Weighted clusters for the mixed-field Ising antiferromagnet on the kagome lattice, g = 3, h = 0.4

Spins 1/2 with Pauli matrices X, Y, Z sit on the infinite kagome lattice (3.6.3.6). Its 2D cell has three sites (A1 to A3), and A2(0,1) is A2 shifted by (0,1) cells. Each cell's six bonds are equivalent, with J = 1: A1–A2, A1–A2(0,1), A1–A3, A1–A3(−1,1), A2–A3, A2–A3(−1,0).
H = Σ J ZᵢZⱼ − h Σ Xᵢ − g Σ Zᵢ counts each bond once, with g = 3 and h = 0.4. Bound the ground-state energy per site, e.

Bounds are rounded outwards (lower ones down, upper ones up). Unless stated otherwise, gaps and percentages come from the printed numbers.

Let z be the mean of ⟨ZZ⟩ over the bonds, x that of ⟨X⟩ over the sites and m that of ⟨Z⟩ over the sites. Then e = 2z − 0.4 x − 3m. A site's X term anticommutes with its half of its bonds plus its Z term, of norm 5. Their squares add, so e ≥ −√(0.4² + 5²) ≥ −5.0160.

Any state bounds e from above. These repeat a unit along the given cell vectors, perhaps with commuting or disjoint gates on top, so that interval arithmetic can evaluate them on the infinite lattice.
optimized unit | repeated by | e ≤
three unentangled spins | (1,0) (0,1) | −1.7108
three spins with 6 commuting gates exp(−iθSᶻSᶻ), one a bond, in local axes | (1,0) (0,1) | −1.7118
one 12-site cluster | (2,0) (0,2) | −1.7116
one 12-site cluster joined by two 4-site gates | (2,0) (0,2) | −1.7119

For Anderson's cluster bound, spread one cell's total couplings, 6 for z, −1.2 for x and −9 for m, over the matching terms in a cluster, to make an operator W. Averaged over its symmetry copies, ⟨W⟩ = 3e in the ground state, so e ≥ λ/3 for its lowest eigenvalue λ. The weights can be tuned, and other terms added with weights that cancel over equivalent places, since neither changes that average. These are six of 45 clusters tried with tuned weights, each the best trade-off of bound and simplicity in its size range, except II, picked as a weaker contrast:
I, A1 with its four neighbours: A1, A2, A3, A2(0,1), A3(−1,1)
II, a hexagon: A1, A3, A2(1,0), A1(1,0), A3(0,1), A2(0,1)
III, a triangle with four of its six neighbours: A1, A2, A3, A1(1,−1), A3(−1,1), A2(1,0), A2(0,1)
IV, a triangle with its six neighbours: A1, A2, A3, A1(0,−1), A2(1,0), A2(0,1), A3(−1,0), A1(1,−1), A3(−1,1)
V, a bond with its five neighbours and four further sites: A1, A2, A3, A3(−1,0), A3(−1,1), A1(0,−1), A2(0,1), A2(1,0), A1(1,−1), A1(0,1), A2(0,−1)
VI, a hexagon with its six neighbours: A1, A3, A2(1,0), A1(1,0), A3(0,1), A2(0,1), A2, A1(0,1), A3(1,0), A1(1,−1), A2(1,1), A3(−1,1)

The table has certified lower bounds on e, with the number of free weights in brackets. The gap is from a row's best bound to the best trial state's energy, relative to that energy's magnitude, 1.7119.
cluster | sites | bonds | equal weights | tuned weights | added pair terms | added three-site terms | gap | seconds
I | 5 | 6 | −2.4924 | −1.7407 (3) | −1.7301 (7) | −1.7301 (11) | 1.1% | <0.1
II | 6 | 6 | −2.0451 | none free | none free | none free | 19% | <0.1
III | 7 | 9 | −2.0761 | −1.7294 (10) | −1.7196 (38) | −1.7183 (134) | 0.37% | 1
IV | 9 | 12 | −1.8580 | −1.7230 (4) | −1.7182 (13) | −1.7182 (45) | 0.37% | 2
V | 11 | 14 | −2.2496 | −1.7227 (17) | −1.7178 (113) | not run | 0.34% | 36
VI | 12 | 18 | −2.1955 | −1.7223 (3) | −1.7171 (12) | not run | 0.30% | 3
On VI, tuned weights close 98% of the gap from −2.1955 and added pair terms 1.1%. The 5 sites of I beat the 6 of II by 0.315.

Number the sites of IV from 1 to 9. Each row's terms share its weight evenly.
for | terms | equal weight | mean in a ground state of that W | tuned weight
z | 1–2, 1–3, 2–3 | 1.5 | −0.322 | 4
z | 1–6, 1–9, 2–4, 2–7, 3–5, 3–8 | 3 | −0.098 | 1.9
z | 4–7, 5–8, 6–9 | 1.5 | 0.528 | 0.1
x | 1, 2, 3 | −0.4 | 0.616 | −1.2
x | 4, 5, 6, 7, 8, 9 | −0.8 | 0.491 | 0
m | 1, 2, 3 | −3 | 0.129 | −7.3
m | 4, 5, 6, 7, 8, 9 | −6 | 0.761 | −1.7
Equal weights let m be 0.129 on site 1 but 0.761 on the equivalent site 4. Tuning gives these two terms the weights −2.4 and −0.28, and both means become 0.362 in a mixture of the tuned W's lowest states. With these rounded weights, interval Cholesky factorization proves W ≥ −5.1706, so e ≥ −1.7236. The table's −1.7230 comes from a separate certificate, with the weights tuned to seven decimals.

That optimum still tells apart operators that the lattice makes equivalent. Added terms equalize the sets (a) and (b) in turn, each the best of up to four tried, using five of the nine further free weights.
set | added terms | mean just before its turn | weight
(a) | X₁X₂, X₁X₃, X₂X₃ | 0.191 | −0.01
(a) | X₁X₆, X₁X₉, X₂X₇, X₂X₄, X₃X₅, X₃X₈ | 0.127 | −0.02
(a) | X₄X₇, X₆X₉, X₅X₈ | 0.656 | 0.03
(b) | X₁Z₂, X₁Z₃, Z₁X₂, X₂Z₃, Z₁X₃, Z₂X₃ | 0.184 | −0.19
(b) | X₁Z₆, X₁Z₉, X₂Z₄, X₂Z₇, X₃Z₅, X₃Z₈ | 0.181 | 0.04
(b) | Z₂X₄, Z₃X₅, Z₁X₆, Z₂X₇, Z₃X₈, Z₁X₉ | 0.196 | 0.24
(b) | X₄Z₇, X₅Z₈, X₆Z₉, Z₄X₇, Z₅X₈, Z₆X₉ | 0.182 | −0.09
The seven earlier weights are now 2.64, 3.16, 0.2, −0.85, −0.35, −6.27, −2.73. With this rounding, W ≥ −5.1564, so e ≥ −1.7188, a gain of 0.0048. With unrounded weights, the two steps bring 90% and 10% of the gain. The table's −1.7182 comes from a separate certificate, with all 13 free weights tuned to seven decimals.

The best lower bound is the table's entry for VI with added pair terms, whose certificate isn't printed. So −1.7171 ≤ e ≤ −1.7119. Diagonalizing 12 sites with periods (2,−2) (1,1) gives an uncertified −1.7166.
uncertified mean | optimum of cluster VI | best trial state | difference × coefficient in e
z | −0.2575 | −0.2783 | −0.0416
x | 0.2823 | 0.2320 | 0.0201
m | 0.3630 | 0.3542 | 0.0264
The last column adds up to 0.0049, which differs from cluster VI's gap of 0.0052 owing to rounding.

Retuning cluster V, without added terms, at other values of h gives these bounds, beside its uncertified means:
h | e ≥ | z | x | m
0 | −1.6667 | −0.33 | 0.00 | 0.33
0.2 | −1.6792 | −0.32 | 0.13 | 0.34
0.6 | −1.8044 | −0.15 | 0.50 | 0.40
0.8 | −1.9194 | −0.05 | 0.64 | 0.44
1.2 | −2.2029 | 0.03 | 0.76 | 0.45
Used as a trial state at another h, the original ground state has energy e + (−x)(h − 0.4), which can't be below that row's bound. Since e ≤ −1.7119, h = 0.6 gives x ≤ (−1.8044 + 1.7119)/(−0.2) ≤ 0.463 and h = 0.2 gives x ≥ (−1.6792 + 1.7119)/0.2 ≥ 0.163.